Particular solutions in a convex quadrilateral

The vertices are A(0, 0), B(4, 0), C(8, 1) and D(5, 3), anticlockwise. Enclose the lowest eigenvalues of the continuum −∇² with hard walls.

Bounds are rounded outwards (lower ones down, upper ones up), and the relative error ε is rounded up.

In polar coordinates about a corner, with θ = 0 on the next side and continuous across the polygon, write [ν] = J_ν(1.56r) sin νθ. If ν is a multiple of 180°/angle, this vanishes on both adjacent sides. The sum u of the terms below solves −∇²u = 1.56²u exactly, and is fitted to be small on the walls. Every fit starts from an accurate finite-element estimate of the level.

corner | angle | terms | r, θ at (4.6, 1.4) | value there
A | 30.96° | −0.05[5.813] | 4.808, 16.9° | −0.0176
B | 165.96° | 0.35[1.085] + 0.16[2.169] + 0.13[3.254] + 0.01[4.338] − 0.32[5.423] + 0.28[6.507] + 0.64[7.592] | 1.523, 52.8° | 0.2186
C | 47.73° | 0.35[3.772] − 0.3[7.543] | 3.423, 27.0° | 0.1423
D | 115.35° | 1.25[1.561] + 0.4[3.121] + 0.45[4.682] − 0.16[6.242] | 1.649, 45.0° | 0.6565

side | u at its midpoint, corner by corner | proved bound on its size along the side
AB | 0.029 − 0.041 = −0.012 | 0.029
BC | −0.002 + 0.001 = −0.001 | 0.022
CD | 0.0088 − 0.0194 = −0.0106 | 0.018
DA | 0.0287 − 0.0330 = −0.0043 | 0.017

On the disc of radius 1.15 about (4.6, 1.4), the angular mean of u is 1.000 J₀(1.56r), whose square integrates to 1.000²π×1.15²(J₀² + J₁²), with J₀ = 0.343 and J₁ = 0.581 at the rim. So ‖u‖ ≥ 1.37. Then ε = (wall maximum)√area/‖u‖ ≤ 0.029√11.5/1.37 ≤ 0.072, and Moler–Payne puts a level between 1.56²/(1 ± ε), in [2.27, 2.63]. It is λ₁, since finite elements prove λ₂ ≥ 4.17. Longer sums, with the wavenumber refitted, give:

terms | relative error ε | lower | upper | time
16 | 0.038 | 2.34 | 2.54 | 0.1 s
24 | 0.0075 | 2.426 | 2.464 | 0.2 s
32 | 5.0×10⁻⁵ | 2.44537 | 2.44562 | 0.2 s
40 | 1.6×10⁻⁵ | 2.445457 | 2.445536 | 0.3 s
48 | 5.5×10⁻⁶ | 2.445483 | 2.445511 | 0.3 s

With one corner left out and all 32 terms placed at the others, ε is 0.018 without B (ν = 1.085), 0.0077 without D (ν = 1.561), 0.0025 without C (ν = 3.772) and 5.7×10⁻⁵ without A (ν = 5.813).

Higher levels are enclosed in the same way, and numbered by finite-element bounds on their neighbours.

level | the one before ≤ | the next ≥ | ε, 48 terms | enclosure
2 | 2.45 | 6.16 | 6.4×10⁻⁶ | 4.207628 to 4.207683
3 | 4.21 | 7.51 | 2.1×10⁻⁵ | 6.24138 to 6.24165
4 | 6.25 | 8.67 | 4.0×10⁻⁵ | 7.62622 to 7.62684